Moment hierarchy for the spin-1/2 Heisenberg model on the J₁–J₂–J₃ honeycomb lattice, J = (−1, 0.8, −0.6)

Spins 1/2 sit on the infinite J₁–J₂–J₃ honeycomb lattice. Its 2D cell has two sites (A1, A2), and A2(−1,0) is A2 shifted by (−1,0) cells. Each cell's twelve bonds form three symmetry classes:
class 1, J₁ = −1: A1–A2, A1–A2(−1,0), A1–A2(0,−1) (first neighbours, making a connected net)
class 2, J₂ = 0.8: A1–A1(1,0), A1–A1(0,1), A1–A1(1,−1), A2–A2(1,0), A2–A2(0,1), A2–A2(1,−1) (second neighbours, making separate nets)
class 3, J₃ = −0.6: A1–A2(1,−1), A1–A2(−1,1), A1–A2(−1,−1) (third neighbours, making separate nets)
H = Σ J Sᵢ·Sⱼ counts each bond once, with ħ = 1. Bound the ground-state energy per site, e.

Bounds and proved ranges are rounded outwards (lower ends down, upper ends up), and a tiny safety margin can shift even round values. Gaps and percentages come from the printed numbers.

Let c₁, c₂, c₃ be the means of ⟨S·S⟩ over each class. Then e = −1.5 c₁ + 2.4 c₂ − 0.9 c₃. Adding angular momenta shows −c₁ ≥ −1/4 on a bond, −c₃ ≥ −1/4 on a bond and 3c₂ ≥ −3/4 on a triangle (A1, A1(1,0), A1(1,−1)). Multiplying by 1.5, 0.9 and 0.8 and summing gives e ≥ −1.2000.

Any state bounds e from above. These repeat a unit along the given cell vectors, perhaps with commuting or disjoint gates on top, so that interval arithmetic can evaluate them on the infinite lattice.
optimized unit | repeated by | e ≤
ten unentangled spins | (2,−3) (1,1) | −0.3059
ten spins with 60 commuting gates exp(−iθSᶻSᶻ), one a bond, in local axes | (2,−3) (1,1) | −0.4233
one 16-site cluster | (3,−2) (1,2) | −0.4142
one 16-site cluster joined by four 4-site gates | (3,−2) (1,2) | −0.4364

The matrix ⟨P†Q⟩ over any list of operators is positive semidefinite in every state. A ground state averaged over symmetries keeps its energy, so entries can be equated under translations and 12 point operations, and many vanish or coincide by spin symmetries and time reversal. Optimizing over the remaining entries, or moments, is a semidefinite program, whose dual certificate is verified in interval arithmetic. The list is centred on A1, with 1 included, and reach is the sum of an operator's sites' distances from the centre, in bonds. For example, with A1, A2, A1(1,0) as sites 0 to 2, the matrix's real part, summed over components, includes
P \ Q | S₀ | S₁ | S₂ | iS₀×S₁ | iS₀×S₂
S₀ | 3/4 | c₁ | c₂ | −c₁ | −c₂
S₁ | c₁ | 3/4 | c₁ | c₁ | 0
S₂ | c₂ | c₁ | 3/4 | 0 | c₂
iS₀×S₁ | −c₁ | c₁ | 0 | 3/8 − (1/2)c₁ | (1/2)c₁
iS₀×S₂ | −c₂ | 0 | c₂ | (1/2)c₁ | 3/8 − (1/2)c₂

rung | operators added (how many) | moments | e ≥ | relative gap to −0.4364 | uncertified c₁, c₂, c₃ | seconds
1 | Sᵢ to reach 1 (13) | 7 | −0.9188 | 111% | −0.12, −0.34, 0.31 | <0.1
2 | Sᵢ to reach 3 (73) | 39 | −0.9188 | 111% | −0.12, −0.34, 0.31 | <0.1
3 | Sᵢ·Sⱼ on bonds to reach 2 (45) | 99 | −0.6889 | 58% | 0.03, −0.25, 0.05 | <0.1
4 | Sᵢ×Sⱼ on bonds to reach 3 (111) | 439 | −0.5417 | 24% | 0.01, −0.19, 0.07 | 0.5
5 | rank-2 SᵢSⱼ on bonds to reach 2 (45) | 439 | −0.5417 | 24% | 0.01, −0.19, 0.07 | 0.5
6 | products of spins two steps apart to reach 2 (171) | 1200 | −0.5309 | 22% | 0.01, −0.19, 0.07 | 2
7 | Sᵢ to reach 6 (253); Sᵢ·Sⱼ on bonds to reach 6 (357); Sᵢ×Sⱼ on bonds to reach 4 (165); rank-2 SᵢSⱼ on bonds to reach 6 (357) | 4992 | −0.5250 | 20% | 0.01, −0.19, 0.07 | 86
Rank 2 is the symmetric traceless part of the tensor product, and pairs two steps apart get all three products. Three-spin products live on connected triples, as Sᵢ(Sⱼ·Sₖ) and Sᵢ·(Sⱼ×Sₖ). The levels of a bond require −c₃ ≥ −0.25, but rungs 1 and 2 have −0.31 and −0.31. Rung 3 has −0.05. Here and below, a list inherits the bound of any list that it contains, where that is higher than its own solve gave.

Starting from rung 6's −0.5309, each group of operators is either dropped or extended by one shell, and the extensions' gains were used to choose rung 7:
operators | e ≥ if dropped | next reach (how many) | moments | e ≥ if extended
Sᵢ | −0.5551 | 4 (121) | 1225 | −0.5277
Sᵢ·Sⱼ on bonds | −0.5309 | 3 (111) | 1461 | −0.5309
Sᵢ×Sⱼ on bonds | −0.5505 | 4 (165) | 1708 | −0.5306
rank-2 SᵢSⱼ on bonds | −0.5309 | 3 (111) | 1461 | −0.5309
products of spins two steps apart | −0.5417 | 3 (495) | 2458 | −0.5304
three-spin products | absent | 2 (264) | 1805 | −0.5298
Dropping Sᵢ costs most, 0.0242 or 26% of that rung's gap. Of the extensions that were run, that of Sᵢ gains most, 0.0032 or 3.4% of that rung's gap. Adding Sᵢ·Sⱼ on bonds gained 0.2299 at first, but none of that is lost by dropping them now.

Rung 7 raises the −1.2000 worked out above to −0.5250, with a separate certificate that isn't printed. So −0.5250 ≤ e ≤ −0.4364, which is 0.1305 to 0.2191 below the unentangled state's −0.3059. Diagonalizing 20 sites with periods (4,−2) (1,2) gives an uncertified −0.4878. Minimizing and maximizing a mean under rung 6 and e ≤ −0.4364 bounds it too.
symmetry-averaged mean | rung 7, uncertified | best trial state | proved range
c₁ | 0.011 | −0.028 | −0.091 to 0.109
c₂ | −0.186 | −0.144 | −0.205 to −0.091
c₃ | 0.070 | 0.146 | −0.132 to 0.231
S·S on A1–A2(1,0) (2 steps) | −0.053 | not run | −0.182 to 0.064
S·S on A1–A1(1,1) (2 steps) | 0.103 | not run | −0.120 to 0.246
S·S on A1–A2(1,1) (3 steps) | 0.044 | not run | ≥ −0.335
S·S on A1–A2(2,0) (3 steps) | 0.037 | not run | not run
S·S on A1–A2(2,1) (4 steps) | −0.037 | not run | not run

At other values of J₂, rung 6 and a state with commuting gates, its repeating unit and angles chosen afresh for each row, give these bounds, beside the rung's uncertified means:
J₂ | e ≥ | e ≤ | relative gap | c₁ | c₂ | c₃ | S·S on A1–A2(1,0)
0.2 | −0.4501 | −0.4499 | 0.044% | 0.25 | 0.25 | 0.25 | 0.25
0.4 | −0.3275 | −0.2999 | 9.2% | 0.04 | −0.12 | 0.14 | −0.09
0.6 | −0.4214 | −0.3473 | 21% | 0.01 | −0.17 | 0.10 | −0.07
1 | −0.6459 | −0.5141 | 26% | 0.01 | −0.19 | 0.06 | −0.04
1.2 | −0.7635 | −0.6122 | 25% | 0.01 | −0.20 | 0.05 | −0.03
1.6 | −1.0027 | −0.8101 | 24% | 0.004 | −0.20 | 0.04 | −0.03